Ground state of 31 particles with the Coulomb repulsion 1/r in a hard-walled disc

31 identical classical particles are confined to the disc ρ ≤ 1 in 2 dimensions. Each of the 465 pairs adds v = 1/r, with r the straight-line distance. Enclose the lowest energy E₀ over all configurations.

Bounds, including the cost of any other n, are rounded outwards (lower ones down, upper ones up). Gaps come from the printed bounds.

The tangent in r² at r = 1.44 gives v ≥ 1.0416 − 0.16745r² (rounded outwards). All points lie in a ball of squared radius 1, so Σ_pairs r² ≤ 961, and E₀ ≥ 323. A regular 31-gon at ρ = 1 has the distances 0.202, 0.403, 0.599, 0.789, 0.971, 1.143, 1.303, 1.45, 1.582, 1.697, 1.796, 1.876, 1.936, 1.977, 1.997. Unrounded, they give v = 4.9423, 2.4839, 1.6702, 1.2679, 1.0303, 0.87525, 0.76761, 0.68985, 0.63229, 0.58918, 0.55691, 0.53319, 0.51649, 0.50583, 0.50064, so E₀ ≤ 544.5.

The best of 600 numerical descents (6 mirror lines), with its particles grouped by ρ, and with distances and energies from the unrounded positions:
particles | ρ | azimuths φ (°) | nearest r | Σv within
1 | 0 | – | 0.543 | 0
6 | 0.543 | 8 68 128 188 248 308 | 0.467 | 20.201
24 | 1 | 0 15 30 45 60 75 90 105 120 135 150 165 180 195 210 225 240 255 270 285 300 315 330 345 | 0.26 | 302.843
Pairs between rows add 11.055 (1 with 2), 24.000 (1 with 3), 156.819 (2 with 3). The total, verified and rounded up, gives E₀ ≤ 514.92.

Let K(x, x′) = Σ_m K_m(ρ, ρ′) cos m(φ − φ′). If each K_m is a positive semidefinite form in a few functions of ρ, then Σ_ij K, with i = j included, is a sum of squares. Subtracting it and sharing the one-body terms among the pairs gives E₀ ≥ 465 min [v − 2K(x, x′) + W(x) + W(x′)] with W = −K(x, x)/30. With functions adapted to the trial configuration above, a semidefinite program picks K at sampled positions, and the minimum is then bounded rigorously on small cells that cover all positions. Its dual, the relaxed optimum, is a pair distribution that no configuration need have. The table gives its (uncertified) particle count and mean ρ in zones cut midway between the rows above. Gaps are relative to 31a|v′(a)| = 119, with a = 0.261 the median nearest distance.
functions for m = 0, 1, … | relaxed optimum | lower bound | gap | seconds
4 2 2 1 1 1 | 0.55 at 0.09, 0.69 at 0.35, 29.76 at 1 | 455.6 | 50% | 6.4
5 3 3 2 2 2 1 1 1 | 0.21 at 0.16, 3.16 at 0.39, 27.63 at 1 | 489.1 | 22% | 5.1
7 5 4 4 3 3 3 2 2 1 1 1 1 1 | 0.53 at 0.2, 5.09 at 0.49, 25.38 at 1 | 509.24 | 4.8% | 7.3
9 7 6 6 6 5 5 4 4 4 3 3 2 2 2 1 1 1 1 1 | 1 at ≈0, 6 at 0.54, 24 at 1 | 514.54 | 0.32% | 12
11 9 9 8 8 7 7 7 6 6 5 5 5 4 4 3 3 3 2 2 2 1 1 1 1 1 1 | 1 at ≈0, 6.01 at 0.54, 23.99 at 1 | 514.78 | 0.12% | 17

A harmonic costs nothing on a thin ring where its own sum vanishes. On the trial's largest row, the unrounded angles give Σ_ij cos m(φ − φ′) = 0, 0, 0, 0, 0, 0.01, 0, 0, 0, 0, 0, 0.0002, 0, 0 for m = 1 to 14. Most of the best kernel's gap of 0.14 is lost in passing from sampled positions to whole cells.

The number n of particles with ρ < 0.28125 is 1 in the trial and 1 in the best kernel's relaxed optimum. Once n is fixed, pairs with two, one or no particles there can have separate minima. For n = 1 a new kernel gives 30 × 1.114897 + 435 × 1.106536 ≥ 514.79. One more kernel is made for n = 0 and one for n = 2 to 31 together (76 s in all), and each n takes the best bound from any kernel, the earlier ones included:
n | E, at least
0 | 515.16
1 | 514.79
2 | 515.40
3 | 516.01
4 to 31 | 516.60
Every ground state thus has n = 1, and any other n costs at least 0.24 more. In all, 514.79 ≤ E₀ ≤ 514.92, a gap of 0.11% against the tangent's 161%.